The hyperfine ground state of a quantum dot with 96 nuclei

A spin 1/2, S₁, has H = Σ A S₁·I (model values, MHz) with 4 × ⁷⁵As (I = 3/2, A = 50), 4 × ⁷⁵As (I = 3/2, A = 30), 4 × ²⁷Al (I = 5/2, A = 20), 6 × ⁷⁵As (I = 3/2, A = 8), 6 × ⁷⁵As (I = 3/2, A = 5), 24 × ⁷⁵As (I = 3/2, A = 4), 24 × ²⁷Al (I = 5/2, A = 2) and 24 × ²⁷Al (I = 5/2, A = 1). Bound the lowest energy E₀.

Bounds are rounded outwards (lower ones down, upper ones up), term by term in the sums for δ. Errors come from the printed bounds.

E₀ is at least the sum of the minima of H's parts, and for spins a ≤ b a dot product lies between −a(b+1) and ab. Nucleus by nucleus, E₀ ≥ −4×50×(1/2)×(3/2 + 1) − 4×30×(1/2)×(3/2 + 1) − 4×20×(1/2)×(5/2 + 1) − 6×8×(1/2)×(3/2 + 1) − 6×5×(1/2)×(3/2 + 1) − 24×4×(1/2)×(3/2 + 1) − 24×2×(1/2)×(5/2 + 1) − 24×1×(1/2)×(5/2 + 1) = −883.5.

Call the groups' total spins S₂ to S₉. A star of bonds has no sign problem, so by Perron–Frobenius the ground state has each at its largest size, K = 4×3/2 = 6 for S₂, 4×3/2 = 6 for S₃, 4×5/2 = 10 for S₄, 6×3/2 = 9 for S₅, 6×3/2 = 9 for S₆, 24×3/2 = 36 for S₇, 24×5/2 = 60 for S₈ and 24×5/2 = 60 for S₉. Lieb–Mattis gives its total spin, S = |6 + 6 + 10 + 9 + 9 + 36 + 60 + 60 − 1/2| = 391/2. The collinear state gives E₀ ≤ −(1/2)×(50×6 + 30×6 + 20×10 + 8×9 + 5×9 + 4×36 + 2×60 + 1×60) = −560.5, and group by group E₀ ≥ −50×(1/2)×(6 + 1) − 30×(1/2)×(6 + 1) − 20×(1/2)×(10 + 1) − 8×(1/2)×(9 + 1) − 5×(1/2)×(9 + 1) − 4×(1/2)×(36 + 1) − 2×(1/2)×(60 + 1) − 1×(1/2)×(60 + 1) = −620.5.

Slice the couplings into nested layers, each with one coupling to a sum of spins S(…):
  20 S₁·S₂ ≥ −20×(1/2)×(6 + 1) = −70
  10 S₁·S(2,3) ≥ −10×(1/2)×(12 + 1) = −65
  12 S₁·S(2,3,4) ≥ −12×(1/2)×(22 + 1) = −138
  3 S₁·S(2,3,4,5) ≥ −3×(1/2)×(31 + 1) = −48
  S₁·S(2…6) ≥ −1×(1/2)×(40 + 1) = −20.5
  2 S₁·S(2…7) ≥ −2×(1/2)×(76 + 1) = −77
  S₁·S(2…8) ≥ −1×(1/2)×(136 + 1) = −68.5
  S₁·S(2…9) ≥ −1×(1/2)×(196 + 1) = −98.5
So E₀ ≥ −585.5.

For spin 1/2 and A > 0 the ground state has every group up and the central spin down, mixed with single flip-flops. Its energy is −ΣAK/2 − δ, where the secular equation reads δ = Σ A²K/(2ΣAK + 2δ − A). Here 2ΣAK = 2242 and A²K = 50²×6 = 15000, 30²×6 = 5400, 20²×10 = 4000, 8²×9 = 576, 5²×9 = 225, 4²×36 = 576, 2²×60 = 240, 1²×60 = 60. The right side falls with δ, so upper and lower bounds alternate, starting from half the largest A:
  δ ≤ 25 gives δ ≥ 15000/2242 + 5400/2262 + 4000/2272 + 576/2284 + 225/2287 + 576/2288 + 240/2290 + 60/2291 ≥ 6.69 + 2.38 + 1.76 + 0.25 + 0.09 + 0.25 + 0.1 + 0.02 = 11.54
  δ ≥ 11.54 gives δ ≤ 15000/2215.08 + 5400/2235.08 + 4000/2245.08 + 576/2257.08 + 225/2260.08 + 576/2261.08 + 240/2263.08 + 60/2264.08 ≤ 6.78 + 2.42 + 1.79 + 0.26 + 0.1 + 0.26 + 0.11 + 0.03 = 11.75
  δ ≤ 11.75 gives δ ≥ 15000/2215.5 + 5400/2235.5 + 4000/2245.5 + 576/2257.5 + 225/2260.5 + 576/2261.5 + 240/2263.5 + 60/2264.5 ≥ 6.77 + 2.415 + 1.781 + 0.255 + 0.099 + 0.254 + 0.106 + 0.026 = 11.706
  δ ≥ 11.706 gives δ ≤ 15000/2215.412 + 5400/2235.412 + 4000/2245.412 + 576/2257.412 + 225/2260.412 + 576/2261.412 + 240/2263.412 + 60/2264.412 ≤ 6.771 + 2.416 + 1.782 + 0.256 + 0.1 + 0.255 + 0.107 + 0.027 = 11.714
So E₀ ≥ −(2242/4 + 11.714) = −572.214, and E₀ ≤ −572.206.

From above, couple spins of sizes a and b to c (a ⊗ b → c), step by step. In a coupled state Sᵢ acts as gᵢS(X) (projection theorem), with g = 1 at first. Joining X to Y adds the energy G times the product S(X)·S(Y), where G = Σ A gᵢgⱼ over the bonds between them:
  Align S(2,3,4,5) to 31: g = 6/31 for spin 6, 9/31 for spin 9 and 10/31 for spin 10.
  Align S(6,7,8,9) to 165: g = 3/55 for spin 9, 12/55 for spin 36 and 4/11 for spin 60.
  S₁ with S(2,3,4,5), 1/2 ⊗ 31 → 61/2: product (960.75 − 0.75 − 992)/2 = −16, G = 50×(6/31) + 30×(6/31) + 20×(10/31) + 8×(9/31) = 752/31, energy −12032/31; g scales by (0.75 − 16)/960.75 = −1/63 and 64/63.
  S(1…5) with S(6,7,8,9), 61/2 ⊗ 165 → 391/2: product (38415.75 − 960.75 − 27390)/2 = 5032.5, G = 5×(−1/63)×(3/55) + 4×(−1/63)×(12/55) + 2×(−1/63)×(4/11) + 1×(−1/63)×(4/11) = −41/1155, energy −2501/14.
So E₀ ≤ −12032/31 − 2501/14 < −566.77, with S = 391/2.

Diagonalizing 9 states certifies −572.2098 ≤ E₀ ≤ −572.2097 MHz. Measured from the upper end, and relative to the 11.7097 that it gains below the collinear state, the errors are 2658% for nuclei, 412% for groups, 113% for layers, 0.037% for δ's lower bound on E₀ and 46% for the coupled state. At total Sᶻ = 391/2, ⟨Sᶻ⟩ ≈ −0.490 for S₁, 5.994 for S₂, 5.998 for S₃, 9.998 for S₄, 9.000 for S₅, 9.000 for S₆, 36.000 for S₇, 60.000 for S₈ and 60.000 for S₉.